Moment hierarchy for the spin-1/2 Heisenberg model on a partly diamond-decorated martini lattice, J = (1, 1, 1, 1)

Spins 1/2 sit on the infinite martini lattice with each bond of one kind replaced by a bonded pair of sites, each joined to both its ends. Its 2D cell has ten sites (A, B1 to B3, C1 to C6), and C1(1,0) is C1 shifted by (1,0) cells. Each cell's 18 bonds form four symmetry classes:
class 1, J₁ = 1: B1–B2, B1–B3, B2–B3 (original bonds, making triangles)
class 2, J₂ = 1: B1–C4, B1–C5, B2–C1, B2–C3, B3–C2, B3–C6 (making three-site paths)
class 3, J₃ = 1: A–C1(1,0), A–C2, A–C3(1,0), A–C4(0,1), A–C5(0,1), A–C6 (making six-arm stars)
class 4, J₄ = 1: C1–C3, C2–C6, C4–C5 (making dimers)
H = Σ J Sᵢ·Sⱼ counts each bond once, with ħ = 1. Bound the ground-state energy per site, e.

Bounds and proved ranges are rounded outwards (lower ends down, upper ends up), and a tiny safety margin can shift even round values. Gaps and percentages come from the printed numbers.

Let c₁, c₂, c₃, c₄ be the means of ⟨S·S⟩ over each class. Then e = 0.3 c₁ + 0.6 c₂ + 0.6 c₃ + 0.3 c₄. Adding angular momenta shows 6c₃ ≥ −2 on a six-arm star (A, C2, C6, C1(1,0), C3(1,0), C4(0,1), C5(0,1)), 3c₁ ≥ −3/4 on a triangle (B1, B2, B3) and 2c₂ + c₄ ≥ −3/4 on a triangle (B2, C1, C3). Multiplying by 0.1, 0.1 and 0.3 and summing gives e ≥ −0.5000.

Any state bounds e from above. These repeat a unit along the given cell vectors, perhaps with commuting or disjoint gates on top, so that interval arithmetic can evaluate them on the infinite lattice.
optimized unit | repeated by | e ≤
20 unentangled spins | (1,0) (1,−2) | −0.25 + 10⁻⁶
20 spins with 36 commuting gates exp(−iθSᶻSᶻ), one a bond, in local axes | (1,0) (1,−2) | −0.3888
two 10-site clusters | (1,0) (1,−2) | −0.4064
two 10-site clusters joined by two 4-site gates | (1,0) (1,−2) | −0.4189

The matrix ⟨P†Q⟩ over any list of operators is positive semidefinite in every state. A ground state averaged over symmetries keeps its energy, so entries can be equated under translations and 12 point operations, and many vanish or coincide by spin symmetries and time reversal. Optimizing over the remaining entries, or moments, is a semidefinite program, whose dual certificate is verified in interval arithmetic. Lists are centred on A, B1 and C1, with 1 included, and reach is the sum of an operator's sites' distances from the centre, in bonds. For example, with A, C2, C6 as sites 0 to 2, the matrix's real part, summed over components, includes
P \ Q | S₀ | S₁ | S₂ | iS₀×S₁ | iS₀×S₂
S₀ | 3/4 | c₃ | c₃ | −c₃ | −c₃
S₁ | c₃ | 3/4 | c₄ | c₃ | 0
S₂ | c₃ | c₄ | 3/4 | 0 | c₃
iS₀×S₁ | −c₃ | c₃ | 0 | 3/8 − (1/2)c₃ | (1/2)c₄
iS₀×S₂ | −c₃ | 0 | c₃ | (1/2)c₄ | 3/8 − (1/2)c₃

rung | operators added (how many at each centre) | moments | e ≥ | relative gap to −0.4189 | uncertified c₁, c₂, c₃, c₄ | seconds
1 | Sᵢ to reach 1 (7+5+4) | 8 | −0.7876 | 88% | −0.38, −0.75, −0.75, 0.75 | <0.1
2 | Sᵢ to reach 6 (58+50+46) | 110 | −0.7876 | 88% | −0.38, −0.75, −0.75, 0.75 | 0.1
3 | Sᵢ·Sⱼ on bonds to reach 6 (24+24+24) | 169 | −0.5302 | 27% | −0.25, −0.46, −0.38, 0.17 | 0.1
4 | Sᵢ×Sⱼ on bonds to reach 8 (42+40+34) | 389 | −0.4645 | 11% | −0.23, −0.36, −0.28, −0.03 | 0.3
5 | rank-2 SᵢSⱼ on bonds to reach 6 (24+24+24) | 389 | −0.4615 | 10% | −0.22, −0.38, −0.30, 0.04 | 0.3
6 | products of spins two steps apart to reach 4 (81+69+69) | 919 | −0.4495 | 7.3% | −0.21, −0.39, −0.29, 0.08 | 1
7 | three-spin products to reach 3 (84+48+40) | 1392 | −0.4342 | 3.7% | −0.15, −0.46, −0.31, 0.24 | 3
8 | Sᵢ to reach 7 (70+70+70); Sᵢ·Sⱼ on bonds to reach 8 (42+40+34); Sᵢ×Sⱼ on bonds to reach 12 (90+78+74); rank-2 SᵢSⱼ on bonds to reach 8 (42+40+34); products of spins two steps apart to reach 7 (153+135+111); three-spin products to reach 7 (144+132+148) | 4497 | −0.4333 | 3.4% | −0.15, −0.46, −0.31, 0.24 | 44
Rank 2 is the symmetric traceless part of the tensor product, and pairs two steps apart get all three products. Three-spin products live on connected triples, as Sᵢ(Sⱼ·Sₖ) and Sᵢ·(Sⱼ×Sₖ). The levels of a six-arm star require 6c₃ ≥ −2, but rungs 1, 2 and 3 have −4.50, −4.50 and −2.28. Rung 4 has −1.68.

Starting from rung 7's −0.4342, each group of operators is either dropped or extended by one shell, and the extensions' gains were used to choose rung 8:
operators | e ≥ if dropped | next reach (how many) | moments | e ≥ if extended
Sᵢ | −0.4365 | 7 (70+70+70) | 1603 | −0.4341
Sᵢ·Sⱼ on bonds | −0.4344 | 7 (36+36+32) | 1474 | −0.4342
Sᵢ×Sⱼ on bonds | −0.4377 | 9 (54+52+50) | 1582 | −0.4340
rank-2 SᵢSⱼ on bonds | −0.4342 | 7 (36+36+32) | 1474 | −0.4342
products of spins two steps apart | −0.4351 | 5 (81+69+81) | 1426 | −0.4341
three-spin products | −0.4495 | 4 (96+68+64) | 1597 | −0.4340
Dropping three-spin products costs most, 0.0153 or 100% of that rung's gap. Adding Sᵢ·Sⱼ on bonds gained 0.2574 at first, but only 0.0002 of that is lost by dropping them now.

Rung 8 raises the −0.5000 worked out above to −0.4333, with a separate certificate that isn't printed. So −0.4333 ≤ e ≤ −0.4189, which is 0.1689 to 0.1833 below the unentangled state's −0.25. Diagonalizing 20 sites with periods (1,0) (1,−2) gives an uncertified −0.4241. Minimizing and maximizing a mean under rung 7 and e ≤ −0.4189 bounds it too.
symmetry-averaged mean | rung 8, uncertified | best trial state | proved range
c₁ | −0.150 | −0.115 | −0.230 to −0.054
c₂ | −0.458 | −0.457 | −0.496 to −0.290
c₃ | −0.310 | −0.304 | not run
c₄ | 0.243 | 0.240 | ≥ −0.130
S·S on A–B3 (2 steps) | 0.189 | not run | 0.063 to 0.233
S·S on A–B1 (3 steps) | −0.071 | not run | −0.155 to 0.057
S·S on A–C1 (4 steps) | 0.095 | not run | −0.144 to 0.169

At other values of J₄, rung 7 and a state with commuting gates, its repeating unit and angles chosen afresh for each row, give these bounds, beside the rung's uncertified means:
J₄ | e ≥ | e ≤ | relative gap | c₁ | c₂ | c₃ | c₄ | S·S on A–B3
0.25 | −0.4902 | −0.4450 | 10% | −0.15 | −0.46 | −0.31 | 0.25 | 0.19
0.5 | −0.4715 | −0.4263 | 11% | −0.15 | −0.46 | −0.31 | 0.25 | 0.19
0.75 | −0.4528 | −0.4075 | 11% | −0.15 | −0.46 | −0.31 | 0.25 | 0.19
1.25 | −0.4313 | −0.3868 | 12% | −0.25 | −0.18 | −0.17 | −0.39 | 0.09
1.5 | −0.4626 | −0.4499 | 2.8% | −0.25 | −0.17 | −0.17 | −0.42 | 0.08
2 | −0.5251 | −0.5249 | 0.038% | −0.25 | −0.12 | −0.12 | −0.50 | 0.05